Two-sided bounds on the ionization energies of AsN

AsN has a bond of 1.61 Å, with z pointing from As to N. Ĥ is the Coulomb Hamiltonian of 10 electrons (30 more are frozen) in 8 orbitals: 8σ² 9σ² 10σ² 4π⁴ of Hartree–Fock (RHF) in cc-pVTZ, and the 3 virtual combinations closest to the STO-3G space. Its rounded integrals define a finite-basis problem, not the continuum one. Energies are in eV, with totals counted from E(RHF) = −2288.639 Eh. The Fock levels are 8σ −29.84 (66% on N), 9σ −18.08 (62% on As), 10σ −12.49 (57% on N), 4π −11.23 (55% on N), 5π 3.33 (55% on As) and 11σ 12.67 (62% on As). Percentages are uncertified weights of orbitals on atoms and, below, of vectors in excitations i → a of the RHF determinant (only the largest are listed).

ψ is the lowest of 328 ¹A₁ states (in C₂v). Bound the vertical ionization energies I₁ ≤ I₂ ≤ …, counted within each symmetry, to ²B₂ and ²A₁ states of AsN⁺ in the same orbitals, with trial spaces of up to n + 1 holes and n particles (1h, 2h1p, …) and sharp floors under higher levels. Bounds are rounded outwards. Widths are taken from the printed bounds; other table entries, intermediate steps and diagnostics use unrounded values.

As exceptions, the intervals for I + ε and comparisons between bounds come from the printed numbers. In the tables, the Ritz value θ₁ is an upper bound, and so is rounded up.

A converged Temple bound fixes ψ's energy at −3.6513. Counted from there, Ritz values θ_j are upper bounds on I_j. Let W be the Gram matrix of their residuals, with W₁₁ = σ₁². Let β_m be level m + 1, rounded down after an untimed diagonalization and proved by a Cholesky factorization, so that I_(m+1) ≥ β_m. If θ_m < β_m, the eigenvalues of the m×m matrix θ_j δ_jk − W_jk/√((β_m − θ_j)(β_m − θ_k)) are lower bounds on I₁ to I_m (Lehmann; Temple for m = 1).

²B₂ has 588 states, beginning with 88% 4π hole, 89% 4π² → 5π, 92% 4π² → 5π and 60% 10σ² → 5π, and β₁ = 16.48, β₂ = 17.53 and β₃ = 17.86. The bare 4π hole has θ = 11.233 + 3.651, and 20% of its variance is from 2h1p terms; its largest part is 24% 4π³ → 5π². At 4h3p, θ₁ = 11.575, θ₂ = 16.569, W₁₁ = 4.902, W₂₂ = 4.165 and |W₁₂| = 0.1579. Temple gives I₁ ≥ 11.575 − 4.902/(16.48 − 11.575) ≈ 10.57. For m = 2 the diagonal is 11.575 − 4.902/5.955 = 10.75 and 16.569 − 4.165/0.961 = 12.23, and the coupling 0.1579/√(5.955×0.961) = 0.0660, so I₁ ≥ 10.74 and I₂ ≥ 12.23.
space | size | ms | θ₁ | σ₁ | I₁ ≥ (m = 1) | I₁ ≥ (m = 2) | I₁ ≥ (m = 3) | I₂ without β₁
1h | 1 | 1 | 14.89 | 10.9 | −59.16 | – | – | –
2h1p | 20 | 3 | 13.82 | 8.81 | −15.26 | – | – | ≤ 18.46
3h2p | 117 | 4 | 11.87 | 4.44 | 7.58 | −91.98 | – | [8.41, 17.28]
4h3p | 320 | 12 | 11.58 | 2.21 | 10.57 | 10.74 | 4.28 | [12.23, 16.57]
5h4p | 506 | 28 | 11.50 | 0.976 | 11.30 | 11.33 | 11.34 | [16.20, 16.50]
6h5p | 578 | 38 | 11.4827 | 0.158 | 11.4776 | 11.4785 | 11.4787 | [16.4801, 16.4856]
At 6h5p, m = 3 is 1.3 times as tight as Temple. At 3h2p, m = 2 is 24 times looser than Temple.

²A₁ has 616 states, beginning with 80% 10σ hole, 43% 10σ 4π → 5π, 81% 10σ 4π → 5π and 50% 10σ 4π → 5π, and β₁ = 15.22, β₂ = 17.30 and β₃ = 17.34. The bare 10σ hole has θ = 12.488 + 3.651, and 36% of its variance is from 2h1p terms; its largest part is 33% 10σ 4π² → 5π². At 3h2p, Temple gives I₁ ≥ 11.892 − 6.037²/(15.22 − 11.892) > 0.93.
space | size | ms | θ₁ | σ₁ | I₁ ≥ (m = 1) | I₁ ≥ (m = 2) | I₁ ≥ (m = 3)
1h | 3 | 3 | 16.14 | 13.1 | – | – | –
2h1p | 26 | 2 | 13.51 | 8.51 | −28.78 | – | –
3h2p | 129 | 4 | 11.90 | 6.04 | 0.93 | −15.07 | –
4h3p | 334 | 10 | 11.28 | 2.65 | 9.49 | 8.37 | –
5h4p | 528 | 25 | 11.19 | 1.54 | 10.59 | 10.78 | −16.51
6h5p | 602 | 35 | 11.148 | 0.443 | 11.099 | 11.115 | 11.116
At 6h5p, m = 3 is 1.5 times as tight as Temple. At 5h4p, m = 3 is 46 times looser than Temple.

The best bounds, including those from β, compare with Koopmans' theorem (ε is the Fock level, as rounded) as follows, for the distinct tabulated levels enclosed to within 2 eV:
state | largest part | I | width/I | Koopmans' −ε | I + ε
1 ²A₁ | 80% 10σ hole | [11.116, 11.148] | 0.29% | 12.49 | [−1.374, −1.342]
1 ²B₂ | 88% 4π hole | [11.4787, 11.4827] | 0.035% | 11.23 | [0.2487, 0.2527]
2 ²B₂ | 89% 4π² → 5π | [16.4801, 16.4856] | 0.033% | – | –

So 1 ²A₁ lies at least 0.3307 eV below 1 ²B₂, against Koopmans' order.